Zero-point energy of ²⁰⁸Pb¹²C from local energies

The ³Σ⁻ state of ²⁰⁸Pb¹²C, not rotating and with electron spin ignored, is modelled in cm⁻¹ on the whole line by

H = −2.511 d²/dx² + V, V = 31610y² − 700y³ + 1700y⁴, y = 1 − e⁻ˣ < 1.

Here x = 1.3(r − 2.196) for a bond length r in Å, and the reduced mass 11.345 u gives the kinetic coefficient K = 2.511. V was fitted to B3LYP/def2-TZVPP energies from 1.94 to 2.60 Å (rms error 2 cm⁻¹ about its unrounded minimum) and made to keep a single well outside that range; the rounded numbers define H.

Enclose the lowest eigenvalue E₀, and test the spectroscopic formulas for ²⁰⁸Pb¹²C against it. All claims are about this model, not about experiment.

Bounds, including any figure marked "at least", are rounded outwards (lower ones down, upper ones up). Slacks and percentages come from the printed numbers.

Expanding, V = 31610(x² − 1.022x³ + 0.6703x⁴ + …). Perturbation theory then gives levels Y₀₀ + ωₑ(v + ½) − ωₑxₑ(v + ½)², with ωₑ = 2√(2.511·31610) = 563.463255, ωₑxₑ = 2.394154 and Dunham's constant Y₀₀ = 0.057322.

A Morse curve D(y − η)² has levels (2v + 1)√(KD)(1 − η) − K(v + ½)². With D = 31538 and η = 0, V minus that curve is about 72y² − 700y³ + 1700y⁴, which is at least −0.003 (lowest at y = 0.206). So

E₀ ≥ √(2.511·31538) − 2.511/4 − 0.003 ≥ 280.77.

For A = d/dx + W(y), H = K A†A + U with U = V − KW² + K(1 − y)dW/dy, so E₀ ≥ min U. A linear W repeats the Morse comparison. A term wy² in W would cancel the −700y³ at w ≈ −1.24, and keeps U bounded below for |w| < √(1700/2.511) = 26.0. Take

W = −0.51106 + 112.23y − 1.24y²,
U ≈ 281.1537 + 0.006347y − 14.44y² − 1.112y³ + 1696y⁴.

U has minima 281.1229 at y = −0.065 and 281.1231 at y = 0.065, so E₀ ≥ 281.122. That removes 84% of the Morse bound's slack. It is still 0.068 under the best upper bound below, 281.1899951. In an uncertified grid solution the discarded K⟨A†A⟩ accounts for 4.6×10⁻⁵ cm⁻¹, and the rest is the mean of U above the bound.

From above, take φ = exp(−111.78x − 112.3e⁻ˣ). Integrating by parts, 224.6⟨yⁿ⁺¹⟩ = (1.04 − n)⟨yⁿ⟩ + n⟨yⁿ⁻¹⟩, so ⟨y⟩ = 0.004630, ⟨y²⟩ = 0.00445318441, ⟨y³⟩ = 2.2199×10⁻⁵ and ⟨y⁴⟩ = 5.92878×10⁻⁵. The kinetic energy is 2.511·111.78/2, and

E₀ ≤ ⟨H⟩ ≈ 140.339790 + 140.765159 − 0.015539 + 0.100789, at most 281.19020.

The local energy Hφ/φ ≈ 281.306 + 11.28y − 56.95y² − 700y³ + 1700y⁴ has variance σ² = 0.34502. Also V ≥ 31500y², which puts E₁ above 838. Temple's inequality, E₀ ≥ ⟨H⟩ − σ²/(E₁ − ⟨H⟩), then lowers ⟨H⟩ by 0.34502/(838 − 281.19020) ≈ 0.000620, to E₀ ≥ 281.18957.

Now multiply φ by a polynomial F(y). Any positive ψ gives Barta's bound E₀ ≥ min Hψ/ψ, which is the factorization with W = −ψ′/ψ; a linear program chooses F for it. Temple's bound uses the F of lowest energy (Ritz's). Each slack is the distance below 281.1899951, relative to the anharmonic shift |E₀ − ωₑ/2| = 0.542.

degree ≤ | Barta | slack | Temple | slack | Ritz (upper) | time
0 | 273.75 | 1370% | 281.18957 | 0.078% | 281.19020 | 200 ms
2 | 280.66 | 98% | 281.18957 | 0.078% | 281.19018 | 400 ms
4 | 281.137 | 9.8% | 281.1899947 | 7.4×10⁻⁵% | 281.1899952 | 500 ms
6 | 281.18960 | 0.073% | 281.1899950 | 1.8×10⁻⁵% | 281.1899951 | 800 ms
8 | 281.189983 | 0.0022% | 281.1899950 | 1.8×10⁻⁵% | 281.1899951 | 900 ms

Barta's certificate for degree ≤ 4 is F = 1 − 0.00888y + 0.03y² + 0.438y³ + 0.151y⁴. Its local energy dips to 281.1380 at y = −0.063 and 281.1380 at y = 0.060, while φ has an rms width of 0.067 in y. Sturm's theorem shows that neither F nor (H − 281.137)(Fφ)/φ has a root with y ≤ 1.

Barta's bound passes Temple's for φ alone at degree 6. For ²⁰⁸Pb¹²C the best enclosure is 281.1899950 ≤ E₀ ≤ 281.1899951 cm⁻¹. Hence ωₑ/2 = 281.732 is too high by at least 0.54, ωₑ/2 − ωₑxₑ/4 = 281.1331 is too low by at least 0.056 and ωₑ/2 − ωₑxₑ/4 + Y₀₀ = 281.190411 is too high by at least 0.00041.

Gaps and ratios use the printed bounds unless stated. Intermediate decimals and uncertified values are each rounded from full precision, but the tested formulas use the printed constants. The final lower bound is the table's at degree 6, and the worked certificates are lower rungs.